A sum of squares for spinless fermions on a triangular prism

The c are fermion operators, and n = c†c. There are N particles. Enclose the lowest eigenvalue E₀ of
  (a) H = 2n₁n₂ + 2n₁n₃ + 2n₁n₄ + 2n₂n₃ + 2n₂n₅ + 2n₃n₆ + 2n₄n₅ + 2n₄n₆ + 2n₅n₆ − (3c†₁c₂ + 3c†₁c₃ + 3c†₁c₄ + 3c†₂c₃ + 3c†₂c₅ + 3c†₃c₆ + 3c†₄c₅ + 3c†₄c₆ + 3c†₅c₆ + h.c.); N = 3
  (b) H = −n₁n₂ − n₁n₃ − n₁n₄ − n₂n₃ − n₂n₅ − n₃n₆ − n₄n₅ − n₄n₆ − n₅n₆ − (c†₁c₂ + c†₁c₃ − c†₁c₄ + c†₂c₃ − c†₂c₅ − c†₃c₆ + c†₄c₅ + c†₄c₆ + c†₅c₆ + h.c.); N = 4

Bounds are rounded outwards (lower ones down, upper ones up). Unless stated otherwise, percentages come from the rounded numbers as printed.

(a) The aim is to write the energy as a constant plus squares A†A, whose means cannot be negative. H is unchanged by complex conjugation and the site permutations (1 5 3 4 2 6) and (1 2)(4 5). Average the ground state over the group that these generate, and write ≃ between operators that then have equal means. Then H ≃ −36c†₁c₂ − 18c†₁c₄ + 12n₁n₂ + 6n₁n₄. Take
  A₁ = 6c₂ − 6c₃ − 5c₅ + 6c₆ − n₂c₅ + 2n₅c₂
    A₁†A₁ = 36n₂ + 36n₃ + 25n₅ + 36n₆ + 39n₂n₅ − (36c†₂c₃ + 30c†₂c₅ − 36c†₂c₆ − 30c†₃c₅ + 36c†₃c₆ + 30c†₅c₆ − 6n₂c†₃c₅ + 6n₂c†₅c₆ + 12n₅c†₂c₃ − 12n₅c†₂c₆ + h.c.) ≃ 133n₁ − 132c†₁c₂ − 132c†₁c₄ + 132c†₁c₅ + 39n₁n₄ + 36n₁c†₂c₄ − 36n₄c†₁c₂
  A₂ = 16c†₁ + 12c†₂ + 3c†₄ + c†₅ + 3c†₆ + 7n₁c†₃ − 2n₂c†₁ + 4n₂c†₃ + 3n₂c†₅ − 7n₃c†₁ − n₃c†₂ − 3n₅c†₂
    A₂†A₂ = 419 − 207n₁ − 173n₂ − 198n₃ − 9n₄ − 64n₅ − 9n₆ + 116n₁n₂ + 126n₁n₃ + 35n₂n₃ + 48n₂n₅ + 6n₃n₅ − 84n₁n₂n₃ − 6n₂n₃n₅ − (168c†₁c₂ + 63c†₁c₃ + 48c†₁c₄ + 16c†₁c₅ + 48c†₁c₆ + 44c†₂c₃ + 36c†₂c₄ + 36c†₂c₅ + 36c†₂c₆ + 3c†₄c₅ + 9c†₄c₆ + 3c†₅c₆ + 77n₁c†₂c₃ + 21n₁c†₃c₄ + 7n₁c†₃c₅ + 21n₁c†₃c₆ + 14n₂c†₁c₃ − 6n₂c†₁c₄ + 40n₂c†₁c₅ − 6n₂c†₁c₆ + 12n₂c†₃c₄ + 16n₂c†₃c₅ + 12n₂c†₃c₆ + 9n₂c†₄c₅ + 9n₂c†₅c₆ − 91n₃c†₁c₂ − 21n₃c†₁c₄ − 7n₃c†₁c₅ − 21n₃c†₁c₆ − 3n₃c†₂c₄ − 4n₃c†₂c₅ − 3n₃c†₂c₆ − 42n₅c†₁c₂ − 12n₅c†₂c₃ − 9n₅c†₂c₄ − 9n₅c†₂c₆ + 21n₁n₂c†₃c₅ − 21n₁n₅c†₂c₃ − 21n₂n₃c†₁c₅ + 21n₃n₅c†₁c₂ + h.c.) ≃ 419 − 660n₁ − 580c†₁c₂ − 168c†₁c₄ − 272c†₁c₅ + 277n₁n₂ + 48n₁n₄ + 6n₁n₅ − 70n₁c†₂c₄ − 6n₁c†₂c₆ − 4n₂c†₁c₄ + 72n₄c†₁c₂ − 84n₁n₂n₃ − 6n₁n₂n₄
  (Σn − 3) ≃ −3 + 6n₁, whose mean is 0
Let W = 2A₁†A₁ + A₂†A₂ + 66(Σn − 3), and compare it with the energy term by term:
operator | coefficient in W | in 24H
c†₁c₂ | 2·(−132) − 580 = −844 | −864
c†₁c₄ | 2·(−132) − 168 = −432 | −432
n₁n₂ | 277 | 288
n₁n₄ | 2·39 + 48 = 126 | 144
n₁ | 2·133 − 660 + 66·6 = 2 | 0
c†₁c₅ | 2·132 − 272 = −8 | 0
n₄c†₁c₂ | 2·(−36) + 72 = 0 | 0
n₁c†₂c₄ | 2·36 − 70 = 2 | 0
n₂c†₁c₄ | −4 | 0
n₁c†₂c₆ | −6 | 0
n₁n₂n₃ | −84 | 0
n₁n₅ | 6 | 0
n₁n₂n₄ | −6 | 0
1 | 419 + 66·(−3) = 221 | 0
So 24H ≃ W − 221 − 2n₁ − 20c†₁c₂ + 8c†₁c₅ + 11n₁n₂ + 18n₁n₄ − 6n₁n₅ − 2n₁c†₂c₄ + 6n₁c†₂c₆ + 4n₂c†₁c₄ + 84n₁n₂n₃ + 6n₁n₂n₄. As ⟨W⟩ ≥ 0 and products of n's have means in [0, 1] and the other terms in [−½, ½], E₀ ≥ (−221 − 2 − 10 − 4 − 6 − 1 − 3 − 2)/24 = −83/8 = −10.375.

For an upper bound, take the state (unnormalized; a ket lists its sites' occupations, and its own creation operators stand in the order of those sites):
  |110100⟩ + |110010⟩ + |110001⟩ + |101100⟩ + |101010⟩ + |101001⟩ − |100110⟩ − |100101⟩ − |010110⟩ − |010101⟩ − |001110⟩ − |001101⟩ on sites 1, 2, 3, 4, 5 and 6, with ⟨c†₁c₂⟩ = ⟨c†₁c₃⟩ = ⟨c†₄c₅⟩ = ⟨c†₄c₆⟩ = ⟨n₂n₅⟩ = ⟨n₃n₆⟩ = 1/6, ⟨c†₁c₄⟩ = ⟨n₁n₄⟩ = 1/3, ⟨c†₂c₃⟩ = ⟨c†₅c₆⟩ = 5/12, ⟨c†₂c₅⟩ = ⟨c†₃c₆⟩ = 1/12, ⟨n₁n₂⟩ = ⟨n₁n₃⟩ = ⟨n₄n₅⟩ = ⟨n₄n₆⟩ = 1/4, ⟨n₂n₃⟩ = ⟨n₅n₆⟩ = 0
This gives −24·(1/6) − 6·(1/3) − 12·(5/12) − 12·(1/12) = −12 from the hopping and 8·(1/4) + 2·(1/3) + 4·(1/6) = 10/3 from the interaction. So ⟨H⟩ = −26/3 ≤ −8.6666.

Hence −10.375 ≤ E₀ ≤ −8.6666, a gap of 14% of the energy that the trial state gains by hopping (12). Numerically (uncertified) E₀ ≈ −8.7440, so the lower bound has 95% of the slack. Of the unrounded lower bound's slack in the ground state, in shares rounded to add up, the squares in turn hold 5%, 28%, and the leftover terms 67%.

(b) Average as before. Then H ≃ −12c†₁c₂ + 6c†₁c₄ − 6n₁n₂ − 3n₁n₄. Take
  A₁ = 4c†₁ − c†₄ + 3n₁c†₂ + 3n₁c†₃
    A₁†A₁ = 17 + 2n₁ − n₄ − 9n₁n₂ − 9n₁n₃ − (12c†₁c₂ + 12c†₁c₃ − 4c†₁c₄ + 9n₁c†₂c₃ − 3n₁c†₂c₄ − 3n₁c†₃c₄ + h.c.) ≃ 17 + n₁ − 48c†₁c₂ + 8c†₁c₄ − 18n₁n₂ − 18n₁c†₂c₃ + 12n₁c†₂c₄
  A₂ = 9 − 5n₁ − 9n₂ + 2n₃ − 8n₄ + 6n₅ + 3n₆ + 6c†₁c₂ − 2c†₁c₃ − 10c†₂c₅ − 2c†₃c₂ + 5c†₄c₆ + 10c†₅c₂ − 5c†₆c₅ (a G condition, as squares of one-body operators are called)
    A₂†A₂ = 81 − 65n₁ + 59n₂ + 44n₃ − 80n₄ + 269n₅ + 88n₆ + 54n₁n₂ − 24n₁n₃ + 80n₁n₄ − 60n₁n₅ − 30n₁n₆ − 40n₂n₃ + 144n₂n₄ − 308n₂n₅ − 54n₂n₆ − 32n₃n₄ + 24n₃n₅ + 12n₃n₆ − 96n₄n₅ − 73n₄n₆ + 11n₅n₆ + (24c†₁c₂ − 8c†₁c₃ − 34c†₂c₃ + 150c†₂c₅ + 5c†₄c₆ − 60c†₅c₆ + 22n₁c†₂c₃ − 25n₁c†₄c₆ + 25n₁c†₅c₆ + 30n₂c†₁c₃ − 60n₂c†₁c₅ + 20n₂c†₃c₅ − 45n₂c†₄c₆ + 45n₂c†₅c₆ + 12n₃c†₁c₂ + 10n₃c†₄c₆ − 10n₃c†₅c₆ − 48n₄c†₁c₂ + 16n₄c†₁c₃ + 16n₄c†₂c₃ + 40n₄c†₅c₆ + 36n₅c†₁c₂ − 12n₅c†₁c₃ − 12n₅c†₂c₃ − 50n₅c†₂c₆ + 30n₅c†₄c₆ + 18n₆c†₁c₂ − 6n₆c†₁c₃ − 6n₆c†₂c₃ − 20c†₁c†₂c₅c₃ − 20c†₁c†₅c₃c₂ − 30c†₁c†₅c₆c₂ + 10c†₁c†₅c₆c₃ + 30c†₁c†₆c₄c₂ − 10c†₁c†₆c₄c₃ − 10c†₂c†₄c₆c₃ + 50c†₂c†₄c₆c₅ + 10c†₂c†₆c₅c₃ + 50c†₂c†₆c₅c₄ + h.c.) ≃ 81 + 315n₁ − 146c†₁c₂ + 300c†₁c₄ − 168n₁n₂ − 216n₁n₄ − 8n₁n₅ + 268n₁c†₂c₃ − 180n₁c†₂c₄ + 4n₆c†₁c₂
  (Σn − 4) ≃ −4 + 6n₁, whose mean is 0
Let W = 15A₁†A₁ + A₂†A₂ − 55(Σn − 4):
operator | in W | in 72H
c†₁c₂ | 15·(−48) − 146 = −866 | −864
c†₁c₄ | 15·8 + 300 = 420 | 432
n₁n₂ | 15·(−18) − 168 = −438 | −432
n₁n₄ | −216 | −216
n₁ | 15 + 315 − 55·6 = 0 | 0
n₁c†₂c₄ | 15·12 − 180 = 0 | 0
n₁c†₂c₃ | 15·(−18) + 268 = −2 | 0
n₁n₅ | −8 | 0
n₆c†₁c₂ | 4 | 0
1 | 15·17 + 81 − 55·(−4) = 556 | 0
So 72H ≃ W − 556 + 2c†₁c₂ + 12c†₁c₄ + 6n₁n₂ + 8n₁n₅ + 2n₁c†₂c₃ − 4n₆c†₁c₂. Thus E₀ ≥ (−556 − 1 − 6 − 1 − 2)/72 = −283/36 ≥ −7.8612.

For an upper bound, take the state:
  4|111100⟩ + 4|111010⟩ + 4|111001⟩ + 3|110101⟩ + 3|110011⟩ − 3|101110⟩ + 3|101011⟩ + 4|100111⟩ − 3|011110⟩ − 3|011101⟩ + 4|010111⟩ + 4|001111⟩ on sites 1, 2, 3, 4, 5 and 6, with ⟨c†₁c₂⟩ = ⟨c†₁c₃⟩ = ⟨c†₂c₃⟩ = ⟨c†₄c₅⟩ = ⟨c†₄c₆⟩ = ⟨c†₅c₆⟩ = 1/6, ⟨c†₁c₄⟩ = ⟨c†₂c₅⟩ = ⟨c†₃c₆⟩ = −8/25, ⟨n₁n₂⟩ = ⟨n₁n₃⟩ = ⟨n₂n₃⟩ = ⟨n₄n₅⟩ = ⟨n₄n₆⟩ = ⟨n₅n₆⟩ = 11/25, ⟨n₁n₄⟩ = ⟨n₂n₅⟩ = ⟨n₃n₆⟩ = 1/3
This gives −12·(1/6) + 6·(−8/25) = −98/25 from the hopping and −6·(11/25) − 3·(1/3) = −91/25 from the interaction. So ⟨H⟩ = −7.56.

Hence −7.8612 ≤ E₀ ≤ −7.56, a gap of 7.7% of the energy that the trial state gains by hopping (3.92). Numerically E₀ ≈ −7.5616, so the lower bound has over 99% of the slack. The squares hold 1%, 43%, and the leftover terms 56%.